Weighted clusters for the spin-1 bilinear-biquadratic model on the breathing kagome lattice, J = (−0.2, −1), b = 4

Spins 1 sit on the infinite breathing kagome lattice. Its 2D cell has three sites (A1 to A3), and A2(1,−1) is A2 shifted by (1,−1) cells. Each cell's six bonds form two symmetry classes:
class 1, J₁ = −0.2: A1–A2, A1–A3, A2–A3 (making triangles)
class 2, J₂ = −1: A1–A2(1,−1), A1–A3(0,−1), A2–A3(−1,0) (making triangles)
H = Σ J [Sᵢ·Sⱼ + b (Sᵢ·Sⱼ)²] counts each bond once, with b = 4 and ħ = 1. Bound the ground-state energy per site, e.

Bounds are rounded outwards (lower ones down, upper ones up), and a tiny safety margin can shift even round values. Unless stated otherwise, gaps and percentages come from the printed numbers.

Let c₁, c₂ be the means of ⟨S·S⟩ over each class and q₁, q₂ those of ⟨(S·S)²⟩ over each class. Then e = −0.2 c₁ − c₂ − 0.8 q₁ − 4q₂. One bond has S·S = −2, −1, 1 at total spin 0, 1, 2, with levels −2.8, −0.6, −1 in class 1; −14, −3, −5 in class 2. Term by term, e ≥ −2.8 − 14 = −16.8000.

Any state bounds e from above. These repeat a unit along the given cell vectors, perhaps with commuting or disjoint gates on top, so that interval arithmetic can evaluate them on the infinite lattice.
optimized unit | repeated by | e ≤
three unentangled spins | (1,0) (0,1) | −9.6 + 10⁻⁶
one 9-site cluster | (1,1) (1,−2) | −11.2949
one 9-site cluster joined by three 3-site gates | (1,1) (1,−2) | −11.3089

For Anderson's cluster bound, spread one cell's total couplings, −0.6 for c₁, −3 for c₂, −2.4 for q₁ and −12 for q₂, over the matching terms in a cluster, to make an operator W. Averaged over its symmetry copies, ⟨W⟩ = 3e in the ground state, so e ≥ λ/3 for its lowest eigenvalue λ. The weights can be tuned, and other terms added with weights that cancel over equivalent places, since neither changes that average. These are five of 35 clusters tried with tuned weights, each the best trade-off of bound and simplicity in its size range, except III, picked as a weaker contrast:
I, A1 with its four neighbours: A1, A2, A3, A3(0,−1), A2(1,−1)
II, a class-2 triangle with three of its six neighbours: A1, A3(0,−1), A2(1,−1), A2, A3, A1(0,−1)
III, a hexagon: A1, A2, A3(−1,0), A1(−1,0), A2(0,−1), A3(0,−1)
IV, A1 with its four neighbours and two further sites: A1, A2, A3, A3(0,−1), A2(1,−1), A2(1,0), A3(−1,0)
V, a class-2 triangle with its six neighbours: A1, A3(0,−1), A2(1,−1), A2, A3, A1(0,−1), A2(0,−1), A1(1,−1), A3(1,−1)

The table has certified lower bounds on e, with the number of free weights in brackets. The gap is from a row's best bound to the best trial state's energy, relative to 4.9089, that state's depth below the infinite-temperature energy −6.4.
cluster | sites | bonds by class | equal weights | tuned weights | added pair terms | added four-site terms | gap | seconds
I | 5 | 3+3 | −11.7978 | −11.6353 (4) | none free | none free | 6.6% | 0.1
II | 6 | 4+3 | −11.8205 | −11.5969 (10) | −11.5778 (18) | −11.5773 (30) | 5.5% | 0.3
III | 6 | 3+3 | −15.0914 | none free | none free | none free | 77% | <0.1
IV | 7 | 3+5 | −12.7179 | −11.5421 (6) | −11.5349 (10) | −11.5164 (16) | 4.2% | 0.6
V | 9 | 9+3 | −11.7587 | −11.4831 (2) | none free | not run | 3.5% | 1
On V, tuned weights close 61% of the gap from −11.7587 and added pair terms none. The 5 sites of I beat the 6 of III by 3.4561.

Number the sites of IV from 1 to 7. Each row's terms share its weight evenly.
for | terms | equal weight | mean in a ground state of that W | tuned weight
c₁ | 1–2, 1–3 | −0.4 | −0.068 | −1.41
c₁ | 2–3 | −0.2 | −0.058 | 0.81
c₂ | 1–4, 1–5 | −1.2 | −0.649 | 2.4
c₂ | 2–7, 3–6 | −1.2 | −1.960 | −8.98
c₂ | 4–5 | −0.6 | −0.694 | 3.58
q₁ | 1–2, 1–3 | −1.6 | 1.502 | −2.95
q₁ | 2–3 | −0.8 | 1.472 | 0.55
q₂ | 1–4, 1–5 | −4.8 | 2.645 | −3.96
q₂ | 2–7, 3–6 | −4.8 | 3.958 | −9.17
q₂ | 4–5 | −2.4 | 2.694 | 1.13
Equal weights let q₂ be 2.645 on 1–4 but 3.958 on the equivalent 2–7. Tuning gives these two terms the weights −2.0 and −4.6, and both means become 2.653 in a mixture of the tuned W's lowest states. For total Sᶻ = 0, 1, 2, 3, 4, W's lowest levels are −34.6267, −34.6267, −34.4068, −34.0816, −33.4670, and no other sector goes below the least of them. With these rounded weights, interval Cholesky factorization proves W ≥ −34.6267, so e ≥ −11.5423. The table's −11.5421 comes from a separate certificate, with the weights tuned to seven decimals.

That optimum still tells apart operators that the lattice makes equivalent. Added terms equalize the sets (a) and (b) in turn, each the best of up to four tried, using two of the four further free weights.
set | added terms | mean just before its turn | weight
(a) | (S·S)² on 1–6, 1–7 | 1.890 | −1.169
(a) | (S·S)² on 2–4, 3–5 | 1.968 | 1.169
(b) | S·S on 1–6, 1–7 | −0.106 | −0.757
(b) | S·S on 2–4, 3–5 | −0.077 | 0.757
The ten earlier weights are now −1.19, 0.59, −1.232, −4.236, 2.468, −2.878, 0.478, −7.878, −4.355, 0.233. With this rounding, W ≥ −34.6075, so e ≥ −11.5359, a gain of 0.0064. With unrounded weights, the two steps bring 40% and 60% of the gain. The table's −11.5349 comes from a separate certificate, with all ten free weights tuned to seven decimals.

The best lower bound is the table's entry for V with tuned weights, whose certificate isn't printed. So −11.4831 ≤ e ≤ −11.3089, which is 1.7089 to 1.8831 below the unentangled state's −9.6. Diagonalizing 12 sites with periods (2,−2) (1,1) gives an uncertified −11.4212.
uncertified mean | optimum of cluster V | best trial state | difference × coefficient in e
c₁ | −0.1785 | −0.0773 | −0.0202
c₂ | −0.6583 | −0.6566 | −0.0017
q₁ | 1.9455 | 1.7134 | 0.1857
q₂ | 2.6552 | 2.6526 | 0.0104
The last column adds up to 0.1742, which is cluster V's gap.

Retuning cluster IV, without added terms, at other values of b gives these bounds, beside its uncertified means:
b | e ≥ | c₁ | c₂ | q₁ | q₂
1 | −2.4001 | 0.25 | 0.25 | 1.75 | 1.75
2 | −5.4206 | −0.21 | −0.65 | 2.05 | 2.65
3 | −8.4802 | −0.23 | −0.66 | 2.05 | 2.65
5 | −14.6046 | −0.25 | −0.66 | 2.05 | 2.65
6 | −17.6674 | −0.25 | −0.66 | 2.05 | 2.65
8 | −23.7934 | −0.26 | −0.66 | 2.05 | 2.65
Used as a trial state at another b, the original ground state has energy e + (−0.2 q₁ − q₂)(b − 4), which can't be below that row's bound. Since e ≤ −11.3089, b = 8 gives 0.2 q₁ + q₂ ≤ (−23.7934 + 11.3089)/(−4) ≤ 3.122 and b = 1 gives 0.2 q₁ + q₂ ≥ (−2.4001 + 11.3089)/3 ≥ 2.969.